A particle in a polyomino of 20 squares

· · A · B · ·
· · C D E F ·
· · G H I J K
· L M N O · ·
P Q R S · · ·
· · · T · · ·

A to T are unit squares. Bound the lowest eigenvalue λ of the continuum −∇² in the lettered region, with ψ = 0 on its walls. Then bound the probabilities of some well-occupied squares.

Bounds, including those on probabilities, are rounded outwards (lower ones down, upper ones up). Gaps and the probabilities' ranges come from the printed bounds.

Enlarging the region lowers λ, so the enclosing 7×6 box gives λ ≥ π²(1/49 + 1/36) ≥ 0.4755. Rounding it into a disc of the same area 20 also lowers it (Faber–Krahn), so λ ≥ 2.4048²π/20 ≥ 0.9084. Along a wall-to-wall chord of length ℓ, the kinetic energy is at least π²/ℓ² per unit probability. Summed over the axis-parallel chords through a point, 1/ℓ² is 1/25 + 1/25 = 2/25 in G and H; 1/25 + 1/16 = 41/400 in C, D, I, M, N, R and S; 1/16 + 1/16 = 1/8 in E and O; 1/25 + 1/4 = 29/100 in J; 1/16 + 1/4 = 5/16 in F, L and Q; 1/25 + 1 = 26/25 in A, K and T; and no less in B and P. So λ ≥ 2π²/25 ≥ 0.7895.

The inscribed 3×3 rectangle CDEGHIMNO gives λ ≤ 2π²/9 ≤ 2.194. A better trial state mixes the normalized ground states of four rectangles, each extended by zero: u₁ on CDEGHIMNO (3×3, level 2.194), u₂ on CDEFGHIJ (4×2, level 3.085), u₃ on CDGHMNRS (2×4, level 3.085) and u₄ on LMNQRS (3×2, level 3.565). Where they overlap, (∫uᵢuⱼ, ∫∇uᵢ·∇uⱼ) is (0.722, 1.24) for u₁u₂ and u₁u₃; (0.113, −0.384) for u₁u₄; (0.360, 0.445) for u₂u₃; (0.486, 0.834) for u₃u₄. These are rounded to the safe side, and ψ = 5u₁ + u₂ + u₃ + 2u₄ has ∫ψ² ≥ 50.364 and ∫|∇ψ|² ≤ 96.626, so λ ≤ 1.919.

Hersch's method gives each shared edge its own number p, and adds p∫ψ² over that edge to the energy on one side and −p∫ψ² on the other, which changes nothing in total. Each square then separates into intervals with these Robin coefficients at their ends (∞ at walls), and λ is at least the lowest square's level. The table gives each interval's two coefficients and its ground state, with rounded constants and coordinates measured within the square, and adds up the exact levels, each rounded down.

square | x ends: ground state | y ends: ground state | level ≥
A | (∞, ∞): sin(πx) | (−2.91, ∞): sinh(2.89(1−y)) | 9.869 − 8.365 = 1.504
B | (∞, ∞): sin(πx) | (−2.91, ∞): sinh(2.89(1−y)) | 9.869 − 8.365 = 1.504
C | (∞, −0.5): sin(1.17x) | (−0.69, 2.91): sin(0.349(1−y) + 0.12) | 1.358 + 0.121 = 1.479
D | (0.5, −0.07): cos(0.587x − 0.71) | (−0.59, ∞): sin(1.06(1−y)) | 0.344 + 1.133 = 1.477
E | (0.07, 1.02): cos(0.916x − 0.076) | (−0.44, 2.91): sin(0.800(1−y) + 0.27) | 0.838 + 0.639 = 1.477
F | (−1.02, ∞): sinh(0.245(1−x)) | (−0.42, ∞): sin(1.25(1−y)) | −0.061 + 1.551 = 1.490
G | (∞, −0.51): sin(1.15x) | (−0.31, 0.69): sin(0.384(1−y) + 0.51) | 1.333 + 0.147 = 1.480
H | (0.51, 0.32): cos(0.877x − 0.53) | (0.2, 0.59): cos(0.843y − 0.23) | 0.768 + 0.711 = 1.479
I | (−0.32, 1.4): sin(0.679(1−x) + 0.45) | (0.68, 0.44): cos(1.01y − 0.59) | 0.460 + 1.012 = 1.472
J | (−1.4, 2.91): sinh(1.33(1−x) + 0.49) | (∞, 0.42): sin(1.80y) | −1.766 + 3.240 = 1.474
K | (−2.91, ∞): sinh(2.89(1−x)) | (∞, ∞): sin(πy) | −8.365 + 9.869 = 1.504
L | (∞, −1.52): sinh(1.32x) | (0.41, ∞): sin(1.80(1−y)) | −1.732 + 3.223 = 1.491
M | (1.52, −0.23): sin(0.805x + 0.49) | (0.61, 0.31): cos(0.915y − 0.59) | 0.648 + 0.836 = 1.484
N | (0.23, 0.8): cos(0.943x − 0.24) | (1.25, −0.2): sin(0.766y + 0.55) | 0.889 + 0.586 = 1.475
O | (−0.8, ∞): sin(0.759(1−x)) | (∞, −0.68): sin(0.949y) | 0.576 + 0.900 = 1.476
P | (∞, −2.91): sinh(2.89x) | (∞, ∞): sin(πy) | −8.365 + 9.869 = 1.504
Q | (2.91, −0.78): sinh(0.286x + 0.099) | (∞, −0.41): sin(1.26y) | −0.082 + 1.575 = 1.493
R | (0.78, −0.17): cos(0.628x − 0.89) | (∞, −0.61): sin(1.04y) | 0.394 + 1.082 = 1.476
S | (0.17, ∞): sin(1.67(1−x)) | (2.91, −1.25): sinh(1.14y + 0.42) | 2.795 − 1.310 = 1.485
T | (∞, ∞): sin(πx) | (∞, −2.91): sinh(2.89y) | 9.869 − 8.365 = 1.504

Hence λ ≥ 1.472, set by I. Subdividing tightens this. Each row below uses the optimal p on its grid for the lower bound, and Rayleigh–Ritz with piecewise biquadratic functions for the upper one. Graded parts grow as 1:3:5:… from both ends.

parts per side | numbers p | functions | lower | upper | gap/upper | time
1 | 26 | 53 | 1.479 | 1.645 | 10% | 10 ms
2 equal | 132 | 265 | 1.544 | 1.629 | 5.2% | 30 ms
4 equal | 584 | 1169 | 1.583 | 1.622 | 2.4% | 70 ms
8 equal | 2448 | 4897 | 1.602 | 1.620 | 1.1% | 0.3 s
8 graded | 2448 | 4897 | 1.6088 | 1.6180 | 0.57% | 0.3 s
16 graded | 10016 | 20033 | 1.6150 | 1.6177 | 0.17% | 1.3 s

The certificate's 1.472 closes 79% of the gap between Faber–Krahn's 0.9084 and the upper bound 1.6177.

Add a potential ±v where the ground state has probability P. As a trial state it gives λ(±v) ≤ λ ± vP, so with λ ≤ 1.6177, Hersch's lower bounds on λ(+v) and λ(−v) confine P.

place | v | λ(+v) ≥ | λ(−v) ≥ | proved range of P | best trial state
H | 0.5 | 1.7320 | 1.4823 | 22.8% to 27.1% | 25.0%
N | 0.5 | 1.6869 | 1.5285 | 13.8% to 17.9% | 15.8%
I | 0.5 | 1.6739 | 1.5411 | 11.2% to 15.4% | 13.2%
M | 0.5 | 1.6585 | 1.5571 | 8.1% to 12.2% | 10.0%